Ground-state conditions on ⟨ZZ⟩ for the transverse-field Ising ferromagnet on a 1/6-depleted simple cubic lattice, J = (−0.2, −1, −0.6), h = 2.5

Spins 1/2 with Pauli matrices X, Y, Z sit on an infinite simple cubic lattice with 1/6 of its sites removed. Its 3D cell has five sites (A1, A2, B1, B2, C), and B2(1,0,0) is B2 shifted by (1,0,0) cells. Each cell's twelve bonds form three symmetry classes:
class 1, J₁ = −0.2: A1–B2, A1–B2(1,0,0), A2–B1, A2–B1(−1,0,0) (making chains)
class 2, J₂ = −1: A1–C, A1–C(−1,0,0), A2–C(0,0,−1), A2–C(−1,0,−1) (making one-dimensional strands)
class 3, J₃ = −0.6: A1–B1, A1–B1(0,−1,0), A2–B2, A2–B2(0,1,0) (making chains)
H = Σ J ZᵢZⱼ − h Σ Xᵢ counts each bond once, with h = 2.5. Bound z₂, the mean of ⟨ZZ⟩ over the class-2 bonds, from both sides, for every periodic state that has the least energy per site, e.

Bounds and ranges are rounded outwards (lower ends down, upper ends up). Widths and percentages come from the printed numbers.

Let z₁, z₂, z₃ be the means of ⟨ZZ⟩ over each class and x(A), x(B), x(C) those of ⟨X⟩ over each letter's sites. Then e = −0.16 z₁ − 0.8 z₂ − 0.48 z₃ − x(A) − x(B) − 0.5 x(C). A ground state is stationary, ⟨[H, O]⟩ = 0 for any local O. It is also stable, ⟨P†[H, P]⟩ ≥ 0, as no local operator P can lower its energy (Bratteli–Kishimoto–Robinson). Both conditions are linear in the state, so they survive averaging over symmetries.

Call A1 site 0 and its neighbours B2, B2(1,0,0), C, C(−1,0,0), B1, B1(0,−1,0) sites 1 to 6. Then
  [H, Z₀]/2i = 2.5 Y₀
  [H, Y₀]/2i = −2.5 Z₀ + 0.2 X₀Z₁ + 0.2 X₀Z₂ + X₀Z₃ + X₀Z₄ + 0.6 X₀Z₅ + 0.6 X₀Z₆
For P = aZ₀ + ibY₀, stability reads a²(2.5 x(A)) + 2ab(2.5) + b²(2.5 x(A) + 0.4 z₁ + 2z₂ + 1.2 z₃) ≥ 0 for all real a and b. So x(A) > 0 and, since |⟨ZZ⟩| ≤ 1, the determinant gives 2.5 x(A)² + 3.6 x(A) ≥ 2.5. That alone proves x(A) ≥ 0.512.
Stationarity of Y₀Z₁, with equivalent strings merged, is
  0.2 x(A) + 2.5 ⟨Y₀Y₁⟩ − 2.5 z₁ + 0.2 ⟨X₀Z₁Z₂⟩ + ⟨X₀Z₁Z₃⟩ + ⟨X₀Z₁Z₄⟩ + 1.2 ⟨X₀Z₁Z₅⟩ = 0.

Any state bounds e from above. These repeat a unit along the given cell vectors, perhaps with commuting or disjoint gates on top, so that interval arithmetic can evaluate them on the infinite lattice.
optimized unit | repeated by | e ≤
five unentangled spins | (1,0,0) (0,1,0) (0,0,1) | −2.5647
five spins with 12 commuting gates exp(−iθSᶻSᶻ), one a bond, in local axes | (1,0,0) (0,1,0) (0,0,1) | −2.6104
one 15-site cluster | (2,0,−1) (1,−1,0) (0,1,1) | −2.5971
one 15-site cluster joined by three 4-site and one 3-site gate | (2,0,−1) (1,0,1) (0,1,0) | −2.6137

The matrix ⟨P†Q⟩ over any list of operators is positive semidefinite in every state. A ground state averaged over symmetries keeps its energy, so entries can be equated under translations and 8 point operations, and many vanish or coincide by spin symmetries and time reversal. Optimizing over the remaining entries, or moments, is a semidefinite program, whose dual certificate is verified in interval arithmetic. Lists are centred on A1, B1 and C, with 1 included, and reach is the sum of an operator's sites' distances from the centre, in bonds. This positivity uses X, Y, Z to reach 2 (54+60+63); H's own bond strings to reach 3 (24+24+24); other Pauli strings on bonds to reach 1 (48+32+32). Stability uses X, Y, Z to reach 1 (21+15+15); bond strings to reach 1 (54+36+36). The equations come from those short products O of two listed operators whose commutator needs no new moment. Each row minimizes and maximizes z₂, and also e where no trial energy is assumed.
row | constraints | moments | equations | z₂ | width, of the possible 2 | e | seconds for z₂
1 | positivity, and e at most the unentangled state's | 780 | 0 | 0.044 to 0.709 | 33% | ≥ −2.6420 | 1
2 | positivity, and e at most the best trial state's | 780 | 0 | 0.150 to 0.581 | 22% | ≥ −2.6420 | 1
3 | positivity and stationarity, with no trial state | 780 | 21 | −0.758 to 0.758 | 76% | −2.6412 to 2.6412 | 1
4 | row 3, and stability for P on one site | 780 | 21 | 0.134 to 0.518 | 19% | −2.6412 to −2.5066 | 1
5 | row 3, and stability for sums of one-site operators | 780 | 21 | 0.180 to 0.488 | 15% | −2.6412 to −2.5787 | 2
6 | row 5, with bond strings in those sums | 1082 | 75 | 0.195 to 0.412 | 11% | −2.6410 to −2.6046 | 3
7 | row 6 without stationarity | 1082 | 0 | 0.182 to 0.440 | 13% | −2.6419 to −2.6027 | 3
8 | row 6, and e at most the best trial state's | 1082 | 75 | 0.199 to 0.412 | 11% | ≥ −2.6410 | 4
9 | row 8 with longer lists | 3343 | 145 | 0.207 to 0.380 | 8.7% | ≥ −2.6386 | 65

Row 9 takes three-spin products to reach 2 (405+162+162) for positivity. The trial energy alone (row 2) leaves a window of 0.431, stability and stationarity alone (row 6) leave 0.217, and together (row 8) they leave 0.213. With no wavefunction at all, the conditions prove e ≤ −2.6046, which beats the unentangled state but not the best one.

The rows' certificates aren't printed. Row 9 gives the best lower bound on e, and a trial state the best upper one. So −2.6386 ≤ e ≤ −2.6137, which is 0.0490 to 0.0739 below the unentangled state's −2.5647. Quantum Monte Carlo on 960 sites at temperature 1/10 gives an uncertified −2.6219 ± 0.0008, 67% of the way from the lower bound to the upper.
The result is 0.207 ≤ z₂ ≤ 0.380, from row 9. The unentangled state has 0.444, which is ruled out, and the best trial state has 0.301. Row 8 also bounds other symmetry-averaged means:
mean | proved range
z₁ | −0.009 to 0.200
z₃ | 0.097 to 0.246
x(A) | 0.822 to 0.945
ZZ on A1–A2 (2 steps apart) | −0.142 to 0.313
ZZ on A1–A1(1,0,0) (2 steps apart) | 0.000 to 0.325
ZZ on A1–B1(1,0,0) (3 steps apart) | −0.046 to 0.203

At other fields, row 6 needs no trial state to give:
h | z₂ | e | width of e's range, relative to its lower end
1 | 0.202 to 0.923 | −1.6425 to −1.1674 | 29%
1.5 | 0.247 to 0.810 | −1.8895 to −1.6447 | 13%
2 | 0.226 to 0.633 | −2.2256 to −2.1227 | 4.6%
3 | 0.167 to 0.248 | −3.1052 to −3.0905 | 0.47%
3.5 | 0.145 to 0.178 | −3.5862 to −3.5790 | 0.20%
4.5 | 0.113 to 0.123 | −4.5647 to −4.5621 | 0.057%